A nuclear rotor with two frozen quasiparticles at spin 21: bounds from sums of squares

A rigid core with rotational constants a_k = 6, 1, 3 carries a fixed angular momentum j = (9/2, 0, 11/2). Its energy is Σ a_k (S_k − j_k)², less the constant 212.25. On the 43 states of S = 21, with [S_x, S_y] = iS_z,
H = 6 S_x² + S_y² + 3 S_z² − 54 S_x − 33 S_z.
Bound the lowest eigenvalue E.

Bounds are rounded outwards (lower ones down, upper ones up). Gaps and percentages come from the printed numbers, unless stated otherwise.

A coherent state along the unit vector n has ⟨S_x²⟩ = 430.5 n_x² + 10.5, so ⟨H⟩ = 2583 n_x² + 430.5 n_y² + 1291.5 n_z² − 1134 n_x − 693 n_z + 105. At n = (0.26, √0.7724, 0.4), E ≤ 246.73. At the unrounded minimum the curvatures of ⟨H⟩/S are 67.19 and 192.3, so harmonic fluctuations would lower its 246.699 by (√192.3 − √67.19)²/4, to 238.661 (uncertified). With m the projection on the unrounded best n, the states m = 20 and 19 lie 130 and 255 above m = 21, and |⟨21|H|19⟩| ≈ 44.8. Mixing m ≥ 19 gives E ≤ 239.021, m ≥ 17 gives E ≤ 238.251, m ≥ 13 gives E ≤ 238.123 and m ≥ 5 gives E ≤ 238.119.

Berezin–Lieb. H is an integral over coherent-state projectors, which resolve the identity, of a function found by S_x → 22 n_x and S_x² → 22·22.5 n_x² − 11. So E is at least that function's minimum on the sphere. The function is 2970 n_x² + 495 n_y² + 1485 n_z² − 1188 n_x − 726 n_z − 110. Adding −495 (n² − 1) and completing squares, E ≥ −110 + 495 − 594²/2475 − 363²/990 ≥ 109.34.

Real squares. Adding −1 times the Casimir S_x² + S_y² + S_z² = 462 gives H − 462 = 5 S_x² + 2 S_z² − 54 S_x − 33 S_z. Completing each square, E ≥ 462 − 27²/5 − 16.5²/2 ≥ 180.07. Equality would need the sharp values S_x = 5.4 and S_z = 8.25, against ΔS_x ΔS_y ≥ |⟨S_z⟩|/2 = 4.125.

Complex squares are positive too, and bring in the commutators:
A = 5.001 S_x + 0.06 iS_y − 26.99, A†A = 25.010001 S_x² + 0.0036 S_y² − 269.95398 S_x − 0.30006 S_z + 728.4601,
B = 2.001 S_z − 0.02 iS_y − 16.47, B†B = 0.0004 S_y² + 4.004001 S_z² − 0.04002 S_x − 65.91294 S_z + 271.2609.
With −0.999 times the Casimir,
H − 461.538 = 5.001 S_x² + 0.001 S_y² + 2.001 S_z² − 54 S_x − 33 S_z = A†A/5.001 + B†B/2.001 + r S_y² − 26.99²/5.001 − 16.47²/2.001,
where r = 0.001 − 0.06²/5.001 − 0.02²/2.001 ≈ 8.0×10⁻⁵ > 0. So E ≥ 461.538 − 26.99²/5.001 − 16.47²/2.001 ≥ 180.31.

Diagonalization gives E ≤ 238.1174, which is about 8.58 below the best coherent state's 246.699. Gaps are shares of that 8.58. The ground state's unrounded moments give ⟨A†A/5.001⟩ ≈ 28, ⟨B†B/2.001⟩ ≈ 30 and ⟨r S_y²⟩ ≈ 0.027. The harmonic estimate is too high by 6.3%. The best sums of squares of polynomials of degree d in the spin give these bounds, beside the (uncertified) moments of their dual solutions. Each row has its own certificate, which isn't printed, so d = 1 can beat the rounded squares above.
d | operators | E ≥ | gap | ⟨S_x²⟩ | ⟨S_y²⟩ | ⟨S_z²⟩ | ⟨S_x⟩ | ⟨S_z⟩ | time
1 | 4 | 180.3476 | 673% | 29.18 | 365.02 | 67.80 | 5.40 | 8.23 | 20 ms
2 | 9 | 237.1291 | 12% | 35.46 | 335.86 | 90.67 | 5.49 | 8.69 | 60 ms
3 | 16 | 238.0827 | 0.40% | 35.83 | 336.80 | 89.37 | 5.50 | 8.64 | 0.2 s
4 | 25 | 238.1130 | 0.051% | 35.85 | 336.91 | 89.24 | 5.49 | 8.63 | 0.5 s
exact | – | 238.1173 | – | 35.85 | 336.93 | 89.22 | 5.49 | 8.63 | –

For other spins, with the linear terms multiplied by S/21, the energy, that scale and each method's gap are below. The row S = 21 uses the figures above, and the others unrounded ones.
S | E ≤ | scale | Berezin–Lieb | real squares | d = 1 | d = 2
5 | 26.02 | 3.73 | 853% | 322% | 316% | 4.7%
21/2 | 78.75 | 4.75 | 1385% | 600% | 594% | 20%
21 | 238.12 | 8.58 | 1501% | 677% | 673% | 12%
42 | 795.01 | 16.7 | 1521% | 698% | 697% | 5.5%
84 | 2863.18 | 33.0 | 1530% | 709% | 708% | 2.7%